30 bosons on Haldane's sphere at 2l = 8 with gate-screened repulsion

N = 30 bosons share the 9 orbitals of one Landau level on a sphere, a finite shell with l = 4. That is the value 2l = (1/3) N − 2 of the Read–Rezayi ν = 3 state. With n_m the number of pairs of angular momentum 2l − m (m even), and Haldane's pseudopotentials V_m as coefficients,
H = 0.5898 n₀ + 0.0922 n₂ + 0.0477 n₄ + 0.0348 n₆ + 0.031 n₈.
These are the rounded values for 1/r − 1/√(r² + 4) (in units of e²/εℓ) in the n = 0 Landau level, with r the chord in magnetic lengths ℓ and radius √4. There is no neutralizing background. Bound the ground-state energy E.

Bounds are rounded outwards (lower ones down, upper ones up), and the certificate's constant down. Gaps come from the printed numbers.

The 5 numbers n_m ≥ 0 sum to 435. Spread evenly over the pair states they give 114.64, the mean energy of all 4.9×10⁷ states. The occupations 7 0 0 0 17 0 0 0 6 of the L_z orbitals give E ≤ 85.00. An unrestricted condensate (60 ms) gives E ≤ 87.43. The best vector in 684,572 occupation states (86 s) gives E ≤ 80.14. Gaps to the best upper bound are given as shares of the 34.50 gained below that mean.

Minimizing ⟨H⟩ over mean n_m, under conditions that every state obeys, bounds E from below. The rank-k density multipole has the square G_k = 30 + 2 Σ R_k(m) n_m ≥ 0, where the 6j symbol in R_k(m) = 9(−1)^m{4 4 8−m; 4 4 k} makes it a polynomial in x = (8 − m)(9 − m)/40 − 1: R₁ = x, R₂ = (120 x² + 3 x − 40)/77.
With G₁ alone, the minimum 37.13 has n₂ ≈ 368.18 and n₄ = 735/11, where R₁ ≈ 0.050, −0.500 and G₁ = 0. Dually, with rounded multipliers, every V_m ≥ 0.0881 + 0.0809 R₁, and Σ R_k n_m ≥ −15, so E ≥ 435·0.0881 − 15·0.0809 ≥ 37.11.
With G₁ and G₂ alone, the minimum 71.50 has n₀ = 665/9, n₂ = 820/3 and n₈ = 790/9, where R₂ ≈ 0.509, −0.514, 1.000 and G₁ = G₂ = 0. Dually, again with rounded multipliers, every V_m ≥ 0.1845 + 0.3693 R₁ + 0.2157 R₂, so E ≥ 435·0.1845 − 15·0.5850 ≥ 71.48.
With G₁, …, G₃ alone, the minimum 78.06 has n₀ ≈ 90.31, n₂ ≈ 215.45, n₄ ≈ 33.78 and n₆ ≈ 95.45, where R₃ ≈ 0.255, −0.155, 0.474, −0.217 and G₁ = G₂ = G₃ = 0.
Each row gives the bound, and the multipole that its minimum violates most, both from unrounded n_m.
conditions | E ≥ | gap | worst multipole | time
G_k, k ≤ 1 | 37.13 | 125% | G₂ = −368 | <1 ms
G_k, k ≤ 2 | 71.50 | 25% | G₃ = −192 | <1 ms
G_k, k ≤ 3 | 78.06 | 6.0% | all ≥ 0 | <1 ms
Onsager's choice, subtracting the potential's own multipole expansion, gives 72.17 (gap 23%).

A rounded certificate for the full linear program subtracts
0.1604 G₁ + 0.1088 G₂ + 0.0419 G₃
from H, leaving the constant −9.33300 and pair energies ≥ 0.20087. So E ≥ 435·0.20087 − 9.33300 ≥ 78.04. The best trial state's excess of 2.10 over that sits, by unrounded values, in G₃ (53%), G₂ (33%), G₁ (8%) and n₈ (5%), with the other 1% in smaller terms. The unrounded certificate, which isn't printed, proves the stronger 78.06.

In all, 78.06 ≤ E ≤ 80.14, with the lower bound from the unrounded certificate.

The mean n_m at each optimum, and the structure factor from all the unrounded n_m (uncertified):
m | x | spread evenly | linear program | best trial
0 | 0.80 | 164.33 | 90.31 | 95.28
2 | 0.05 | 125.67 | 215.45 | 198.48
4 | −0.50 | 87.00 | 33.78 | 58.23
6 | −0.85 | 48.33 | 95.45 | 76.55
8 | −1.00 | 9.67 | 0 | 6.46
G_k/30 for k = 1, …, 8, linear program: 0, 0, 0, 5.29, 9.31, 1.59, 4.27, 4.54.
Best trial: 0.03, 0.21, 0.87, 5.15, 7.40, 3.02, 4.10, 4.48.

Adding ⟨H⟩ ≤ 80.14 and extremizing each quantity proves that every ground state has 90.31 ≤ ⟨n₀⟩ ≤ 95.88, 184.22 ≤ ⟨n₂⟩ ≤ 216.99, 34.07 ≤ ⟨G₅⟩ ≤ 280.26 and G₁ ≤ 13.0. As L(L + 1) = 20 G₁, its angular momentum is L ≤ 15, out of a possible 120.